Band bottom of a hexagonal array of antidots with space group P3̄m1

A particle in the infinite continuum has H = −∇²/(4π²) + V. The cell is spanned by two unit vectors 120° apart and a perpendicular one of length 0.8. With centres in fractional coordinates, V = 3 in balls of radius 0.18 centred at (1/3, 2/3, 0.35) and (2/3, 1/3, 0.65); and V = 0 elsewhere. Bound its least energy E₀.

Bounds are rounded outwards (lower ones down, upper ones up), and each term in a sum's upper bound is rounded up. Percentage widths come from the printed numbers.

The balls fill f = 2×(4π/3)×0.18³/(0.8×√3/2) ≈ 0.07052 of the cell. So ⟨V⟩ ≈ 0.21156, its variance is σ² ≈ 0.5899, and 0 ≤ E₀ ≤ 0.2116. Wave vectors are listed in the reciprocal basis, so exp(2πi G·r) is periodic for integers G = (h, j, l), and |G|² = (4/3)[h² + hj + j² + 1.171875l²]. The ground state is periodic, and every wave but the constant has kinetic energy t = |G|² ≥ 4/3. Temple's bound is ⟨V⟩ − σ²/(4/3 − ⟨V⟩) ≥ −0.315, no better than min V. Capping all those t at 4/3 lowers H to 4/3 + V minus 4/3 times the projector on the constant. So E is a lower bound if 4/3 + V − E is positive, with harmonic mean at least 4/3. At E = 0.0661 that mean is 1/(0.07052/(4/3 + 2.9339) + 0.92948/(4/3 − 0.0661)) ≈ 1.33334.

The Fourier coefficients are V(G) = V f F S, where F = 3(sin x − x cos x)/x³ at x = 2π|G| × radius, and S is the mean of exp(−2πi G·r) over the centres. Let w sum |V(G)|² over a set of equivalent G, so that by Parseval the w total σ². Off the constant, H ≥ t, so by the Schur complement any E below 4/3 with Σ w/(t − E) ≤ ⟨V⟩ − E is a lower bound. Try E = 0.0447, with F and w calculated from unrounded values:

G | count | t | x | F | S | w | w/(t − 0.0447) ≤
(1, 0, 0) | 6 | 4/3 | 1.31 | 0.840 | −0.5 | 0.047318 | 0.03672
(0, 0, 1) | 2 | 1.5625 | 1.41 | 0.814 | −0.588 | 0.02049 | 0.01350
(1, 0, 1) | 6 | 139/48 | 1.92 | 0.675 | −0.407 | 0.02026 | 0.00711
(0, 1, 1) | 6 | 139/48 | 1.92 | 0.675 | 0.995 | 0.12115 | 0.04250
(1, 1, 0) | 6 | 4 | 2.26 | 0.573 | 1 | 0.088323 | 0.02234
(2, 0, 0) | 6 | 16/3 | 2.61 | 0.465 | −0.5 | 0.01449 | 0.00274
(1, 1, 1) | 12 | 5.5625 | 2.67 | 0.447 | −0.588 | 0.03713 | 0.00673
(0, 0, 2) | 2 | 6.25 | 2.83 | 0.398 | −0.309 | 0.00135 | 0.00022

The remaining 0.2394, or 41% of σ², has t ≥ 331/48 and adds at most 0.03495. The total, 0.16681, is under ⟨V⟩ − E ≥ 0.16686, so E₀ ≥ 0.0447, which is worse than 0.0661.

Now keep all waves below t = Λ, and write [g] for a function's matrix in them. Schur's bound subtracts ([V²] − [V]²)/(Λ − E) from [V]. Capping the kinetic energy at Λ replaces [V] by [1/(Λ + V − E)]⁻¹ − Λ + E, since a positive g is at least [1/g]⁻¹. Either way, E is a lower bound if t plus that matrix has no eigenvalue below E.

waves | Λ | Ritz (upper) | Schur | capped | width/(⟨V⟩ − E₀) | time
1 | 4/3 | 0.22 | −0.18 | 0.06 | 184% | 4 ms
21 | 4 | 0.142 | 0.090 | 0.108 | 39% | 6 ms
47 | 6.90 | 0.130 | 0.114 | 0.116 | 16% | 9 ms
149 | 14.1 | 0.1258 | 0.1205 | 0.1212 | 5.3% | 31 ms
393 | 26.9 | 0.1252 | 0.1230 | 0.1231 | 2.4% | 0.2 s
977 | 148/3 | 0.12465 | 0.12382 | 0.12385 | 0.92% | 1.8 s

So 0.12385 ≤ E₀ ≤ 0.12465. The table's percentages take ⟨V⟩ − E₀ as 0.08691. From 149 waves on, the width falls about as Λ^−1.4. The Ritz state has kinetic energy 0.051, and 2.4% of its weight in the balls, which fill 7.1%.

Second-order perturbation theory has Σw/t ≈ 0.03549 + 0.01311 + 0.00700 + 0.04184 + 0.02208 + 0.00272 + 0.00668 + 0.00022, plus at most 0.03472. Its energy, in [0.0477, 0.0825], is provably too low.

At other strengths:

V scaled by | ⟨V⟩ | capped, one wave | E₀ from 393 waves
−1 | −0.2116 | −1.8216 | [−0.524, −0.511]
0.25 | 0.0529 | 0.0344 | [0.04495, 0.04517]
1 | 0.2116 | 0.0661 | [0.1231, 0.1252]
4 | 0.8462 | 0.0851 | [0.218, 0.229]